Slicing a valley into transverse oscillators

(a) A particle in two dimensions has H = −∇² + V with V = x⁴/2 − x²/2 + (y − x²)² (ħ²/2m = 1). E₀ is its lowest energy. Bound E₀ from below by solving for y at fixed x, and from above by a trial state.
(b) As in (a), with V = x⁴/2 − x²/2 + 16(y − x²)².

Bounds are rounded outwards (lower ones down, upper ones up). Gaps and percentages come from the rounded numbers as printed.

(a) At fixed x the y oscillator has energy at least 1. So E₀ is at least the lowest level of a particle on the line, for which now V = x⁴/2 − x²/2 + 1. Its ground state is even, so work on x > 0. For real W(x), integrating ‖ψ′ + Wψ‖² by parts gives H = A†A + U, with A = d/dx + W and U = V + W′ − W² (W(0) = 0 leaves no boundary term). As A†A ≥ 0, E₀ ≥ inf U, and a number lies under U if the difference can be written with no negative term.

With W = ax, U = x⁴/2 − (a² + 1/2)x² + a + 1, and inf U is largest near a = 0.590. For W = x/2,
  W′ = 1/2 and W² = x²/4
  U = x⁴/2 − 3x²/4 + 3/2
  U − 39/32 = x⁴/2 − 3x²/4 + 9/32 = (1/2)(x² − 3/4)² ≥ 0
so E₀ ≥ 39/32 > 1.21.

With W = bx² + ax, U = (1/2 − b²)x⁴ − 2abx³ − (a² + 1/2)x² + 2bx + a + 1, and inf U is largest near a = 0.477 and b = 0.328. For W = x²/4 + x/2,
  W′ = x/2 + 1/2 and W² = x⁴/16 + x³/4 + x²/4
  U = 7x⁴/16 − x³/4 − 3x²/4 + x/2 + 3/2
  U − 23/16 = 7x⁴/16 − x³/4 − 3x²/4 + x/2 + 1/16 = (x − 1)²(7x²/16 + 5x/8 + 1/16) ≥ 0
so E₀ ≥ 23/16 > 1.43.

Upper bound, in the plane. Under ψ², let x and y − κx² be independent Gaussians with variances α and β, and means 0. The Gaussian has ⟨H⟩ = 1/(4α) + 1/(4β) + ακ²/β + 3α²/2 − α/2 + β + 3α²(1 − κ)², and α = 2/5, β = 3/5 and κ = 2/5 give E₀ ≤ 5/8 + 5/12 + 8/75 + 1/25 + 3/5 + 108/625 = 29417/15000 < 1.97.

So 1.43 ≤ E₀ ≤ 1.97, a gap of 27% of the zero-point energy (1.98). Numerically (uncertified) E₀ ≈ 1.851. On the same scale the lower bounds 1.21 and 1.43 miss it by 32% and 21%, and the upper by 6.0%. The problem on the line has its level near 1.594, so slicing causes 61% of the best lower bound's miss.

(b) At fixed x the y oscillator has energy at least 4. So E₀ is at least the lowest level of a particle on the line, for which now V = x⁴/2 − x²/2 + 4.

With W = ax, U = x⁴/2 − (a² + 1/2)x² + a + 4, and inf U is largest near a = 0.590. For W = x/2,
  W′ = 1/2 and W² = x²/4
  U = x⁴/2 − 3x²/4 + 9/2
  U − 21/5 = x⁴/2 − 3x²/4 + 3/10 = (1/2)(x² − 3/4)² + 3/160 ≥ 0
so E₀ ≥ 21/5 = 4.2.

With W = bx² + ax, U = (1/2 − b²)x⁴ − 2abx³ − (a² + 1/2)x² + 2bx + a + 4, and inf U is largest near a = 0.477 and b = 0.328. For W = x²/3 + x/3,
  W′ = 2x/3 + 1/3 and W² = x⁴/9 + 2x³/9 + x²/9
  U = 7x⁴/18 − 2x³/9 − 11x²/18 + 2x/3 + 13/3
  U − 13/3 = 7x⁴/18 − 2x³/9 − 11x²/18 + 2x/3 = x(x − 1)²(7x/18 + 5/9) + x²/9 + x/9 ≥ 0
so E₀ ≥ 13/3 > 4.33.

Upper bound, in the plane. The Gaussian has ⟨H⟩ = 1/(4α) + 1/(4β) + ακ²/β + 3α²/2 − α/2 + 16β + 48α²(1 − κ)², and α = 1/5, β = 3/20 and κ = 3/5 give E₀ ≤ 5/4 + 5/3 + 12/25 − 1/25 + 12/5 + 192/625 = 45479/7500 < 6.07.

So 4.33 ≤ E₀ ≤ 6.07, a gap of 29% of the zero-point energy (5.97). Numerically (uncertified) E₀ ≈ 5.842. On the same scale the lower bounds 4.20 and 4.33 miss it by 28% and 25%, and the upper by 3.8%. The problem on the line has its level near 4.594, so slicing causes 83% of the best lower bound's miss.